The hyperfine ground state of an organic triplet with 6 nuclei

A spin 1, S₁, has H = Σ A S₁·I (model values, MHz) with 2 × ¹H (I = 1/2, A = 50), 2 × ¹³C (I = 1/2, A = 30), 1 × ¹³C (I = 1/2, A = −6) and 1 × ¹⁴N (I = 1, A = −12). Bound the lowest energy E₀.

Bounds are rounded outwards (lower ones down, upper ones up), term by term in the sums for δ. Errors come from the printed bounds.

E₀ is at least the sum of the minima of H's parts, and for spins a ≤ b a dot product lies between −a(b+1) and ab. Nucleus by nucleus, E₀ ≥ −2×50×(1/2)×(1 + 1) − 2×30×(1/2)×(1 + 1) − 6×1×(1/2) − 12×1×1 = −175.

Call the groups' total spins S₂ to S₅. A star of bonds has no sign problem, so by Perron–Frobenius the ground state has each at its largest size, K = 2×1/2 = 1 for S₂, 2×1/2 = 1 for S₃, 1/2 for S₄ and 1 for S₅. Lieb–Mattis gives its total spin, S = |1 + 1 − 1/2 − 1 − 1| = 1/2. The collinear state gives E₀ ≤ −1×(50×1 + 30×1 + 6×1/2 + 12×1) = −95, and group by group E₀ ≥ −50×1×(1 + 1) − 30×1×(1 + 1) − 6×1×(1/2) − 12×1×1 = −175.

Slice the couplings into nested layers, each with one coupling to a sum of spins S(…):
  20 S₁·S₂ ≥ −20×1×(1 + 1) = −40
  30 S₁·S(2,3) ≥ −30×1×(2 + 1) = −90
  −6 S₁·S₄ ≥ −6×1×(1/2) = −3
  −12 S₁·S₅ ≥ −12×1×1 = −12
So E₀ ≥ −145.

The negative couplings give at least −15, and the positive ones can be treated better. Split S₁ into 2 spins 1/2, and minimize each alone. For spin 1/2 and A > 0 the ground state has every group up and the central spin down, mixed with single flip-flops. Its energy is −ΣAK/2 − δ, where the secular equation reads δ = Σ A²K/(2ΣAK + 2δ − A). Here 2ΣAK = 160 and A²K = 50²×1 = 2500, 30²×1 = 900. The right side falls with δ, so upper and lower bounds alternate, starting from half the largest A:
  δ ≤ 25 gives δ ≥ 2500/160 + 900/180 ≥ 15.62 + 5 = 20.62
  δ ≥ 20.62 gives δ ≤ 2500/151.24 + 900/171.24 ≤ 16.54 + 5.26 = 21.8
  δ ≤ 21.8 gives δ ≥ 2500/153.6 + 900/173.6 ≥ 16.276 + 5.184 = 21.46
  δ ≥ 21.46 gives δ ≤ 2500/152.92 + 900/172.92 ≤ 16.349 + 5.205 = 21.554
So E₀ ≥ −15 − 2×(160/4 + 21.554) = −138.108.

From above, couple spins of sizes a and b to c (a ⊗ b → c), step by step. In a coupled state Sᵢ acts as gᵢS(X) (projection theorem), with g = 1 at first. Joining X to Y adds the energy G times the product S(X)·S(Y), where G = Σ A gᵢgⱼ over the bonds between them:
  Align S(2,3) to 2: g = 1/2.
  Align S(4,5) to 3/2: g = 1/3 for spin 1/2 and 2/3 for spin 1.
  S₁ with S(2,3), 1 ⊗ 2 → 1: product (2 − 2 − 6)/2 = −3, G = 50×(1/2) + 30×(1/2) = 40, energy −120; g scales by (2 − 3)/2 = −1/2 and 3/2.
  S(1,2,3) with S(4,5), 1 ⊗ 3/2 → 1/2: product (0.75 − 2 − 3.75)/2 = −2.5, G = −6×(−1/2)×(1/3) − 12×(−1/2)×(2/3) = 5, energy −12.5.
So E₀ ≤ −120 − 12.5 = −132.5, with S = 1/2.

Diagonalizing 35 states certifies −134.87 ≤ E₀ ≤ −134.86 MHz. Measured from the upper end, and relative to the 39.86 that it gains below the collinear state, the errors are 101% for nuclei, 101% for groups, 25% for layers, 8.1% for δ and 5.9% for the coupled state. At total Sᶻ = 1/2, ⟨Sᶻ⟩ ≈ 0.212 for S₁, −0.234 for S₂, −0.275 for S₃, 0.376 for S₄ and 0.421 for S₅.